Bounds from concavity in the mass-imbalanced Hubbard model on a chain with triangles, four-rings and four sites per cell at n = 1

Spin-½ electrons move on an infinite one-dimensional lattice with sites A, B, C and D in each cell. Each cell's bonds, with the far end's cell offset in brackets, are of five types:
  α: A–B, A–C
  β: A–D
  γ: B–D, C–D
  δ: A–C(1), B–A(1)
  ζ: D–D(1)
Coordination numbers are 5 for A and D, and 3 for B and C.

  H = Σ_bonds [−t↑ T↑_ij − t↓ T↓_ij] + Σ_sites U d_i,

with T↑_ij = c†_i↑ c_j↑ + h.c., T↓_ij = c†_i↓ c_j↓ + h.c., n_i = n_i↑ + n_i↓ and d_i = n_i↑ n_i↓. Here t↑ = 1, t↓ = 0.5 and U = 12. There is n = 1 electron per site, with any magnetization, and e is the ground-state energy per site. What do energy bounds at other values of U prove about w = ⟨∂H/∂U⟩ per site, in any ground state at U = 12?

Bounds on e and w are rounded outwards (lower ones down, upper ones up). Gaps come from the printed numbers.

Here w = 0.25⟨d_i on A⟩ + 0.5⟨d_i on B and C⟩ + 0.25⟨d_i on D⟩, averaged over equivalent terms. The ground state at U = 12 is a trial state at any other U, so e(U) ≤ e(12) + (U − 12)w. A lower bound at a larger U therefore limits w from below, and one at a smaller U from above.

Lower bounds come from Anderson's argument. In a symmetry-averaged state equivalent terms have equal means, so one cell of H − μ Σ n_i has the same mean as any cluster operator h with the same total coefficient for each type of term. That mean is at least the lowest level of h over all particle numbers, or the sum of these if several clusters share h. The equivalent sites are B ~ C. The coefficients are optimized on the sites A0 B0 D0 A1 (I) and A0 B0 D0 D1 (II), and then on A0 B0 C0 D0 A1 C1 D1, there with T_ij and S_i·S_j allowed on further pairs (T_ij = Σ_σ (c†_iσ c_jσ + h.c.) and S_i the spin at i), in 7 s a point. Sites are named by position, so B1 is site B of cell 1. Upper bounds are from matrix-product states of bond dimension up to 56. The gap between the two is given relative to the energy that the upper bound gains over uncorrelated sites, filled at random so as to minimize just the on-site terms. These have energy 0.

At U = 12, with sites numbered from 1 as listed, the coefficients on four sites, at μ = 6.44, round to
  h on I = −0.96 T↓_12 − 0.32 T↓_13 − 0.7 T↓_23 − T↓_24 − 1.91 T↑_12 − 0.39 T↑_13 − 1.37 T↑_23 − 2 T↑_24 + 5.78 d_1 + 5.31 d_4 + 23.75 d_2 − 0.04 d_3 − 3.15 n_1 − 2.83 n_4 − 12.62 n_2 − 0.01 n_3.
  h on II = −0.04 T↓_12 − 0.18 T↓_13 − 0.3 T↓_23 − 0.5 T↓_34 − 0.09 T↑_12 − 0.61 T↑_13 − 0.63 T↑_23 − T↑_34 + 0.91 d_1 + 0.25 d_2 + 10.12 d_3 + 1.92 d_4 − 0.46 n_1 − 0.26 n_2 − 5.33 n_3 − 1.1 n_4.
With 0, 1, 2, … electrons the lowest levels are about 0.00, −13.50, −17.07, −19.695, −19.698, −19.698, −17.45, −14.49, −2.42 on I; 0.00, −5.69, −6.93, −7.42, −7.646, −7.655, −7.21, −6.27, −1.10 on II. The proved minima give e ≥ [−19.6978 − 7.6554 + 6.44 × 4]/4 ≥ −0.399. A separate certificate, not shown, has less rounded coefficients, and its own minima over all particle numbers give −0.396.

At U = 24, the coefficients on four sites, at μ = 12.65, round to
  h on I = −0.96 T↓_12 − 0.26 T↓_13 − 0.69 T↓_23 − T↓_24 − 1.9 T↑_12 − 0.45 T↑_13 − 1.36 T↑_23 − 2 T↑_24 + 11.75 d_1 + 9.93 d_4 + 47.79 d_2 − 0.02 d_3 − 6.45 n_1 − 5.14 n_4 − 25.09 n_2 + 0.01 n_3.
  h on II = −0.04 T↓_12 − 0.24 T↓_13 − 0.31 T↓_23 − 0.5 T↓_34 − 0.1 T↑_12 − 0.55 T↑_13 − 0.64 T↑_23 − T↑_34 + 2.32 d_1 + 0.21 d_2 + 21.46 d_3 + 2.56 d_4 − 1.06 n_1 − 0.21 n_2 − 11.08 n_3 − 1.58 n_4.
The levels are about 0.00, −25.55, −32.08, −37.213, −37.207, −37.200, −32.47, −27.08, −3.89 on I; 0.00, −11.25, −12.90, −13.97, −14.177, −14.172, −13.14, −11.87, −1.31 on II. The proved minima give e ≥ [−37.2128 − 14.1772 + 12.65 × 4]/4 ≥ −0.198. A separate certificate with less rounded coefficients gives −0.196.

The table's other lower bounds, including all those on 7 sites, come from separate certificates that are not shown. Unless stated otherwise, what follows uses the better lower bound in each row.
U | lower bound, 4 sites | lower bound, 7 sites | upper bound | gap
0 | −1.703 | −1.339 | – | –
3 | −1.108 | −0.776 | – | –
6 | −0.737 | −0.503 | −0.361 | 39%
9 | −0.522 | −0.366 | – | –
12 | −0.396 | −0.285 | −0.192 | 48%
18 | −0.263 | −0.196 | – | –
24 | −0.196 | −0.149 | −0.098 | 52%
36 | −0.130 | −0.100 | – | –
48 | −0.097 | −0.075 | – | –

The chords from U = 12 are:
  to 0: w ≤ (−0.192 + 1.339)/12 ≤ 0.096
  to 3: w ≤ (−0.192 + 0.776)/9 ≤ 0.065
  to 6: w ≤ (−0.192 + 0.503)/6 ≤ 0.052
  to 9: w ≤ (−0.192 + 0.366)/3 ≤ 0.058
  to 18: w ≥ (−0.196 + 0.192)/6 ≥ −0.001
  to 24: w ≥ (−0.149 + 0.192)/12 ≥ 0.003
  to 36: w ≥ (−0.100 + 0.192)/24 ≥ 0.003
  to 48: w ≥ (−0.075 + 0.192)/36 ≥ 0.003
So 0.003 ≤ w ≤ 0.052, from U = 36 and 6. The trial state has 0.015 (uncertified). With four sites the range is 0.002 to 0.091. The short chord to 18 is not the best, and over so small a step the gap 0.093 amounts to 0.016 in w.

At U = 6 the best chords go to 18 and 3: w ≥ (−0.196 + 0.361)/12 ≥ 0.013 and w ≤ (−0.361 + 0.776)/3 ≤ 0.139, against 0.050 in the trial state.
At U = 24 the best chords go to 48 and 12: w ≥ (−0.075 + 0.098)/24 ≥ 0.000 and w ≤ (−0.098 + 0.285)/12 ≤ 0.016, against 0.004 in the trial state.
These two ranges overlap, so they do not prove that w changes at all. Concavity also fills in the table: e(15) is at least the average of −0.285 and −0.196, so at least −0.241, and at most −0.192 + 3 × (0.052) ≤ −0.036.